Proving Temple's hypothesis for ¹Σ⁺, ³Σ⁺ and ³Π in Li₂H₂⁶⁺ (line, R = 0.8 bohr)

Two electrons move in the continuum around fixed nuclei: Li(1), H(1), Li(2) and H(2) lie on a line in that order, with spacing R, where R = 0.8. In atomic units Ĥ = h₁ + h₂ + 1/r₁₂, with h = −∇²/2 − 3/r_Li(1) − 1/r_H(1) − 3/r_Li(2) − 1/r_H(2). Energies omit the nuclear repulsion, 3·3/0.8 + 1/1.6 + 9/1.6 + 3/2.4 = 18.75. The point group is C∞v, of whose rotations about the z axis only multiples of 45° are used to sort the states. In each of the sectors ¹Σ⁺ (totally symmetric), ³Σ⁺ and ³Π (transforming like x), the levels are E₀ ≤ E₁ ≤ …, with each multiplet counted once. How much repulsion must a bound on E₁ keep for Temple's inequality to bound E₀?

Bounds are rounded outwards (lower ones and ρ down, upper ones up). Gaps and widths come from the printed numbers, and the gaps are rounded up.

For a normalized ψ of K symmetrized correlated Gaussians, λ = ⟨Ĥ⟩ is an upper bound and r = (Ĥ − λ)ψ is the residual. If λ < ρ ≤ E₁, then (Ĥ − E₀)(Ĥ − ρ) ≥ 0, which gives Temple's E₀ ≥ λ − ‖r‖²/(ρ − λ). Even with half its kinetic energy, h is certified to stay above −14.8. So with T the electrons' kinetic energy and any s > 0, Ĥ + c ≥ (T + s)/2 for c = 29.6 + s/2. Dividing the product by Ĥ + c discounts the residual's short wavelengths, and gives the weighted bound E₀ ≥ λ − μ(ρ + c)/(ρ − λ) for a certified μ ≥ 2⟨r|(T + s)⁻¹|r⟩. Both norms are rounded up far enough to cover the rounding of λ.

The states of h below −2.03 are counted by the eigenvalues above 1 of its Birman–Schwinger kernel. Expanding that in 1540 Sturmians, with a bound on the rest, shows that eigenvalue number 19 is at most 0.975, so there are only 18: 8×σ + 4×π + δ. Gaussian orbitals |i⟩ approximate those, and 3×π + 5×σ + δ more, marked °, allow for correlation. Bounds on their residuals prove h ≥ Σ eᵢ|i⟩⟨i| − 2.03(1 − P), where P projects on all 31. These are the main ones used below, with their radius about the centre of charge, their mean inverse distance from each kind of centre (which shows where they sit) and their e:

orbital | √⟨r²⟩ | ⟨1/r_Li(1)⟩ | ⟨1/r_H(1)⟩ | ⟨1/r_Li(2)⟩ | ⟨1/r_H(2)⟩ | e
1σ | 0.782 | 0.94 | 1.47 | 2.63 | 1.05 | −9.008
2σ | 1.04 | 2.64 | 1.30 | 1.14 | 0.61 | −8.041
3σ | 1.14 | 1.17 | 1.48 | 1.18 | 1.10 | −5.010
1π | 1.22 | 0.78 | 1.01 | 0.96 | 0.66 | −4.501
4σ | 1.6 | 0.62 | 0.74 | 1.19 | 0.96 | −3.878
2π | 1.6 | 0.81 | 0.76 | 0.77 | 0.65 | −3.398
3π | 2.4 | 0.48 | 0.58 | 0.56 | 0.47 | −2.442
7σ | 2.4 | 0.55 | 0.58 | 0.58 | 0.61 | −2.327
6π° | 1.9 | 0.68 | 1.12 | 1.01 | 0.62 | −1.023
11σ° | 1.9 | 0.71 | 1.09 | 1.31 | 1.05 | −0.816

Without repulsion a configuration has its bare energy, the sum of its e. A state with an electron outside P is only known to lie above −9.008 − 2.03 = −11.038, a ceiling on every bound from these orbitals. Bazley's projection restores part of the repulsion: by Cauchy–Schwarz, 1/r₁₂ is at least the operator that is (Q r₁₂ Q)⁻¹ on a set Q of configurations and 0 elsewhere, so that replacement lowers every level. A bound is set either by an eigenvalue of the matrix inside Q or by something left outside. Q starts from the lowest two configurations. Each later step adds the lowest one outside if that holds the bound down, and otherwise the one that gains most at that step. The first few give a certificate: with their bare energies D on a diagonal and a rounded matrix M ≥ Q r₁₂ Q, completing squares in D + M⁻¹ − x leaves as many negative ones as there are eigenvalues below x. That is done with the exact M⁻¹ and shown rounded, without terms under 0.0005, and rounding M and x can leave it a little below the table's row for the same configurations. The conclusions use each table's last row, and not these short certificates. Each table also shows how far below λ the two bounds on E₀ fall with that ρ, rounded up.

¹Σ⁺ has 13·14/2 (σ⊗σ) + 7·8/2 (π⊗π) + 2·3/2 (δ⊗δ) = 122 configurations. With K = 256 (31 s), λ = −16.728880, ‖r‖² = 0.724, s = 5, c = 32.1 and μ = 3.02×10⁻⁵.

added to Q | its bare energy | ρ set by | ρ | ρ − λ | Temple gap | weighted gap
nothing |  | 1σ 2σ | −17.049 | −0.320120 | no bound | no bound
(1σ)² | −9.008 − 9.008 = −18.016 | Q's matrix | −16.888 | −0.159120 | no bound | no bound
1σ 2σ | −9.008 − 8.041 = −17.049 | (2σ)² | −16.082 | 0.646880 | 1.12 | 0.000748
(2σ)² | −8.041 − 8.041 = −16.082 | Q's matrix | −15.961 | 0.767880 | 0.943 | 0.000635
1σ 4σ | −9.008 − 3.878 = −12.886 | Q's matrix | −15.930 | 0.798880 | 0.907 | 0.000612
1σ 3σ | −9.008 − 5.010 = −14.018 | Q's matrix | −15.914 | 0.814880 | 0.889 | 0.000600
2σ 4σ | −8.041 − 3.878 = −11.919 | Q's matrix | −15.901 | 0.827880 | 0.875 | 0.000591
all 122 |  | Q's matrix | −15.762 | 0.966880 | 0.749 | 0.000511

In this order it takes two configurations to lift ρ above λ. For the first three, with x = −15.963:

rows of M | rows of M⁻¹, to four decimals | diagonal of D + M⁻¹ − x
0.887  −0.274  0.229 | 1.2597  0.2530  −0.2097 | −0.7933
−0.274  1.104  −0.314 | 0.2530  1.0457  0.2712 | −0.0403
0.229  −0.314  0.997 | −0.2097  0.2712  1.1366 | 1.0176

The quadratic form is about 1.018(v₃ − 0.206v₁ + 0.267v₂)² − 0.837(v₁ − 0.369v₂)² + 0.0015v₂². Outside Q nothing is below 1σ 3σ at −14.018, so E₁ ≥ −15.963, against the table's −15.961.

³Σ⁺ has 13·12/2 (σ⊗σ) + 7·6/2 (π⊗π) + 2·1/2 (δ⊗δ) = 100 configurations. With K = 256 (32 s), λ = −16.3444772, ‖r‖² = 0.547, s = 5, c = 32.1 and μ = 9.86×10⁻⁶.

added to Q | its bare energy | ρ set by | ρ | ρ − λ | Temple gap | weighted gap
nothing |  | 1σ 3σ | −14.018 | 2.3264772 | 0.236 | 0.0000767
1σ 2σ | −9.008 − 8.041 = −17.049 | 1σ 3σ | −14.018 | 2.3264772 | 0.236 | 0.0000767
1σ 3σ | −9.008 − 5.010 = −14.018 | Q's matrix | −13.231 | 3.1134772 | 0.176 | 0.0000598
1σ 7σ | −9.008 − 2.327 = −11.335 | Q's matrix | −13.220 | 3.1244772 | 0.176 | 0.0000596
1σ 11σ° | −9.008 − 0.816 = −9.824 | Q's matrix | −13.207 | 3.1374772 | 0.175 | 0.0000594
3σ 4σ | −5.010 − 3.878 = −8.888 | Q's matrix | −13.200 | 3.1444772 | 0.174 | 0.0000593
2σ 4σ | −8.041 − 3.878 = −11.919 | Q's matrix | −13.193 | 3.1514772 | 0.174 | 0.0000592
all 100 |  | Q's matrix | −13.143 | 3.2014772 | 0.171 | 0.0000584

Dropping the repulsion already gives ρ > λ. For the first three, with x = −13.221:

rows of M | rows of M⁻¹, to four decimals | diagonal of D + M⁻¹ − x
1.562  −0.102  0.036 | 0.6436  0.0504  −0.0050 | −3.1844
−0.102  1.279  −0.228 | 0.0504  0.7996  0.0771 | 0.0026
0.036  −0.228  2.341 | −0.0050  0.0771  0.4348 | 2.3208

The quadratic form is about −3.184(v₁ − 0.016v₂ + 0.002v₃)² + 2.321(v₃ + 0.033v₂)² + 0.0009v₂². Outside Q nothing is below 2σ 3σ at −13.051, so E₁ ≥ −13.221, against the table's −13.220.

³Π has 13·7 (σ⊗π) + 7·2 (π⊗δ) = 105 configurations. With K = 256 (52 s), λ = −12.70871, ‖r‖² = 0.522, s = 10, c = 34.6 and μ = 9.84×10⁻⁵. This ψ also reaches ³Φ, which Bazley's bound puts above −11.038.

added to Q | its bare energy | ρ set by | ρ | ρ − λ | Temple gap | weighted gap
nothing |  | 2σ 1π | −12.542 | 0.16671 | 3.14 | 0.01302
1σ 1π | −9.008 − 4.501 = −13.509 | 2σ 1π | −12.542 | 0.16671 | 3.14 | 0.01302
2σ 1π | −8.041 − 4.501 = −12.542 | 1σ 2π | −12.406 | 0.30271 | 1.73 | 0.00722
1σ 2π | −9.008 − 3.398 = −12.406 | Q's matrix | −11.917 | 0.79171 | 0.660 | 0.00282
2σ 3π | −8.041 − 2.442 = −10.483 | Q's matrix | −11.906 | 0.80271 | 0.651 | 0.00279
2σ 6π° | −8.041 − 1.023 = −9.064 | Q's matrix | −11.898 | 0.81071 | 0.644 | 0.00276
3σ 2π | −5.010 − 3.398 = −8.408 | Q's matrix | −11.891 | 0.81771 | 0.639 | 0.00274
all 105 |  | Q's matrix | −11.868 | 0.84071 | 0.621 | 0.00267

Dropping the repulsion already gives ρ > λ. For the first three, with x = −11.918:

rows of M | rows of M⁻¹, to four decimals | diagonal of D + M⁻¹ − x
1.404  −0.057  −0.147 | 0.7206  0.0344  0.0668 | −0.8704
−0.057  1.523  −0.170 | 0.0344  0.6658  0.0706 | 0.0418
−0.147  −0.170  1.674 | 0.0668  0.0706  0.6104 | 0.1224

The quadratic form is about −0.870(v₁ − 0.040v₂ − 0.077v₃)² + 0.128(v₃ + 0.575v₂)² + 0.0010v₂². Outside Q nothing is below 1σ 3π at −11.450, so E₁ ≥ −11.918, against the table's −11.917.

Below, E₀ is enclosed by λ and the smallest gap. Separate Ritz calculations bound E₁ from above. The width of E₀'s enclosure is given relative to the ionization energy (the ion's ground energy, from a separate trial function, less this level's upper bound: −9.006 + 16.728 = 7.722 for ¹Σ⁺, −9.006 + 16.344 = 7.338 for ³Σ⁺, −9.006 + 12.708 = 3.702 for ³Π).

sector | leading configurations of E₀ → E₁ (uncertified) | E₀ | width | E₁ | E₁ − E₀
¹Σ⁺ | (1σ)² (77%) → 1σ 2σ (74%) | [−16.729391, −16.728880] | 0.0066% | [−15.762, −15.639] | [0.966, 1.091]
³Σ⁺ | 1σ 2σ (over 99%) → 1σ 3σ (98%) | [−16.3445356, −16.3444772] | 0.00080% | [−13.143, −13.116] | [3.201, 3.229]
³Π | 1σ 1π (98%) → 2σ 1π (70%) | [−12.71138, −12.70871] | 0.072% | [−11.868, −11.851] | [0.840, 0.861]

The second Ritz value of ψ's Gaussians, −13.084 in ³Σ⁺ and −11.820 in ³Π, is above E₁ and would be a false ρ. The lowest triplet is ³Σ⁺, as the same methods give ³Π ≥ −12.71138, ³Δ ≥ −11.178 and at least −11.038 in every other sector.